Building the Kantorovich potential of three electrons on 9 sites of a triangular lattice

A finite lattice model has three electrons, at most one per site. Along two unit vectors at 60°, the sites are A (1,0), B (2,0), C (3,0), D (0,1), E (1,1), F (2,1), G (3,1), H (1,2), J (2,2):

   A B C
  D E F G
     H J

The Coulomb pair energy 60/r is rounded to w = 60, 35, 30, 23, 20 at squared distances r² = 1, 3, 4, 7, 9. The mean occupations are ρ = A 0.4, B 0.2, C 0.2, D 0.6, E 0.4, F 0.2, G 0.2, H 0.4, J 0.4. A plan is a mixture of configurations (lists of occupied sites) with these means, and V is the least mean repulsion of any plan. No quantum state with these occupations has less.

The pair energies are
   B  C  D  E  F  G  H  J
A 60 30 60 60 35 23 30 23
B    60 35 60 60 35 35 30
C       23 35 60 60 30 35
D          60 30 20 35 23
E             60 30 60 35
F                60 60 60
G                   35 60
H                      60

Given any potential u on the sites, call a configuration's repulsion minus its sum of u its net energy. If c is the lowest of the 84 net energies, averaging gives V ≥ c + Σ u_i ρ_i. Start from the Hartree potential Σ_{j≠i} w_ij ρ_j, rounded: u = A 111, B 126, C 102, D 93, E 135, F 140, G 102, H 113, J 98. The lowest is AFH, with c = 125 − 111 − 140 − 113 = −239, so V ≥ −239 + 332.6 = 93.6.

If every lowest configuration has at most k electrons in a set S, but ρ(S) > k, raising u on S by δ gains δ(ρ(S) − k), until a fuller configuration ties. Each step scans many sets for an S with a large gain. It lists the configurations that are lowest, then one that ties with them soonest and its present net energy.
1. S = DJ has ρ = 1 but gets none from AFH. BDF has 1 there, at 125 − 126 − 93 − 140 = −234, so δ = 5. Now u = (111, 126, 102, 98, 135, 140, 102, 113, 103), c = −239, V ≥ 98.6.
2. S = DEH has ρ = 1.4 but gets 1 from AFH, BDF, BDJ, BEJ. BDH has 2 there, at 105 − 126 − 98 − 113 = −232, so δ = 7. Now u = (111, 126, 102, 105, 142, 140, 102, 120, 103), c = −246, V ≥ 101.4.
3. S = ACDE has ρ = 1.6 but gets 1 from AFH, BDF, BDH, BDJ, BEJ. ACH has 2 there, at 90 − 111 − 102 − 120 = −243, so δ = 3. Now u = (114, 126, 105, 108, 145, 140, 102, 120, 103), c = −249, V ≥ 103.2.
4. S = ADEHJ has ρ = 2.2 but gets at most 2 from ACH, AFH, BDF, BDH, BDJ, BEJ. AEJ has 3 there, at 118 − 114 − 145 − 103 = −244, so δ = 5. Now u = (119, 126, 105, 113, 150, 140, 102, 125, 108), c = −259, V ≥ 104.2.
5. S = CDFG has ρ = 1.2 but gets at most 1 from ACH, AEJ, AFH, BDH, BDJ, BEJ. CDH has 2 there, at 88 − 105 − 113 − 125 = −255, so δ = 4. Now u = (119, 126, 109, 117, 150, 144, 106, 125, 108), c = −263, V ≥ 105.
6. S = ADEHJ has ρ = 2.2 but gets 2 from ACH, AFH, BDH, BDJ, CDH, DEG. AEJ has 3 there, at 118 − 119 − 150 − 108 = −259, so δ = 4. Now u = (123, 126, 109, 121, 154, 144, 106, 129, 112), c = −271, V ≥ 105.8.

The lowest configurations can now be mixed into ρ, and such a plan attains the bound:
probability | configuration | repulsion | sum of u
0.2 | AEJ | 60 + 23 + 35 = 118 | 389
0.2 | AFH | 35 + 30 + 60 = 125 | 396
0.2 | BDJ | 35 + 30 + 23 = 88 | 359
0.2 | CDH | 23 + 30 + 35 = 88 | 359
0.2 | DEG | 60 + 20 + 30 = 110 | 381
Hence V = 0.2·118 + 0.2·125 + 0.2·88 + 0.2·88 + 0.2·110 = 105.8, which is 60.4 below the mean field, Σ_{i<j} w_ij ρ_i ρ_j = 166.2. Relative to that 60.4, the gap was 20% initially, 12% after step 1, 4.3% after step 3 and 1.3% after step 5.